Completing the square for LiHeH₄⁸⁺ as a square bipyramid

Nuclei 1–4 (charge 1) are at height z = 0, 0.35 from the z axis, at azimuths 0°, 90°, 180° and 270°; nucleus 5 (charge 3) is at (0,0,0.6); nucleus 6 (charge 2) is at (0,0,−0.6). They are held fixed. An electron in ℝ³, at distances r₁, …, r₆ from them, has H = −½Δ − 1/r₁ − 1/r₂ − 1/r₃ − 1/r₄ − 3/r₅ − 2/r₆ in atomic units. We bound its ground energy E from below by an inequality that holds point by point.

Bounds are rounded outwards (lower ones down, upper ones up). Gaps, and the percentages of them closed, come from the printed numbers.

For any real vector field F, ‖∇ψ + Fψ‖² ≥ 0 shows that E is at least the infimum of W = V + ½div F − ½|F|², V being H's potential. With unit vectors uᵢ pointing away from the nuclei, div uᵢ = 2/rᵢ. So F = u₁ + u₂ + u₃ + u₄ + 3u₅ + 2u₆ cancels V exactly, but reaches |F| = 9 far away and proves only E ≥ −40.5.

The point group C₄v makes the sites within {1–4} equivalent. The distances are
site | to 1 | to 2 | to 3 | to 4 | to 5 | to 6
1 | 0 | 0.495 | 0.7 | 0.495 | 0.695 | 0.695
5 | 0.695 | 0.695 | 0.695 | 0.695 | 0 | 1.2
6 | 0.695 | 0.695 | 0.695 | 0.695 | 1.2 | 0

Keep those cusps but let F = Σ fᵢuᵢ weaken with tᵢ = rᵢ/(rᵢ + 0.5). Then V + ½div F = Σ [(fᵢ − Zᵢ)/rᵢ + ½uᵢ·∇fᵢ], Zᵢ being the charges. Tuning the coefficients, and then searching among round ones nearby, gives
f₁ = 1 − 2.5t₁ − 2.4t₁² + 0.2t₁(t₂+t₄) + 0.4t₁t₃ + 1.6t₁t₅ + 2.3t₁t₆,
f₅ = 3 − 2.5t₅ − 4.1t₅² + 2t₅(t₁+t₂+t₃+t₄) − 1.9t₅t₆,
f₆ = 2 − 0.3t₆ − 3.3t₆² + 0.3t₆(t₁+t₂+t₃+t₄) − 0.4t₆t₅,
and the others by symmetry. Far away every t is 1, so Σ fᵢ = 4×0.8 + 2.5 + (−0.8) = 4.9 and W = −12.005. At some nearer points, in floating point, with W from the two rounded columns before it:
point | all tᵢ | all fᵢ | V + ½div F | ½F² | W
centroid | 0.41 0.41 0.41 0.41 0.55 0.55 | 0.58 0.58 0.58 0.58 1.65 1.01 | −13.253 | 0.207 | −13.460
midway 1–2 | 0.33 0.33 0.53 0.53 0.56 0.56 | 0.76 0.76 0.34 0.34 1.61 0.94 | −11.599 | 1.442 | −13.041
midway 1–5 | 0.41 0.50 0.55 0.50 0.41 0.65 | 0.62 0.43 0.28 0.43 2.38 0.70 | −11.912 | 1.246 | −13.158
midway 1–6 | 0.41 0.50 0.55 0.50 0.65 0.41 | 0.55 0.34 0.19 0.34 1.69 1.46 | −11.385 | 1.670 | −13.055
0.5 beyond 1, seen from the centroid | 0.50 0.65 0.71 0.65 0.68 0.68 | 0.74 0.40 0.22 0.40 1.95 0.62 | −5.258 | 7.544 | −12.802
At a nucleus W stays finite, but can depend on the direction of approach: −11.54 ± 0.96 at 1, −11.24 ± 1.55 at 5 and −12.22 ± 0.66 at 6. The lowest value that a search finds is −13.486, at the distances 0.78, 0.78, 0.59, 0.59, 0.27, 1.2 from the nuclei. Points prove nothing between them, so interval arithmetic covers space, up to symmetry, with about 60000 boxes, and proves W ≥ −13.49 in all of them and beyond. Hence E ≥ −13.49.

W is concave in the coefficients, so tuning them is a convex problem. The proved floors below come from unrounded coefficients, tuned with a penalty on their size and a margin far away to spare boxes; the last column is the optimum without those, on sample points and uncertified. If ten million boxes give no proof, the penalty is raised, and the table counts only the last try. Gaps are measured from the top of −13.1093 ≤ E ≤ −13.1011, which 16 Sturmian shells give in 1.8 s.
terms in fᵢ | coefficients | E ≥ | gap/(−E) | boxes | time | optimum
tᵢ | 3 | −19 | 45% | 2000 | 0.6 s | −18.8
up to tᵢ² | 6 | −16.3 | 24% | 6000 | 0.5 s | −16.1
up to tᵢ⁴ | 12 | −14.8 | 13% | 600000 | 2.1 s | −14.6
up to tᵢ², tᵢtⱼ | 14 | −13.39 | 2.2% | 1000000 | 10 s | −13.35
up to tᵢ³, tᵢtⱼ | 17 | −13.207 | 0.81% | 4000000 | 28 s | −13.204
up to tᵢ⁴, tᵢtⱼ, tᵢ²tⱼ, tᵢtⱼ² | 36 | −13.141 | 0.30% | 7000000 | 55 s | −13.130

From the optimum −16.1, two more powers of tᵢ close 50% of the gap, and the products tᵢtⱼ instead close 92%. Leaving out one product and its symmetric partners lowers the optimum −13.35 to −13.54 for t₁t₅ (0.695 apart), −13.46 for t₁t₆ (0.695 apart) and −13.43 for t₅t₆ (1.2 apart), but widens the fourth row's optimal gap by under a fifth for t₁t₂ (0.495 apart) or t₁t₃ (0.7 apart).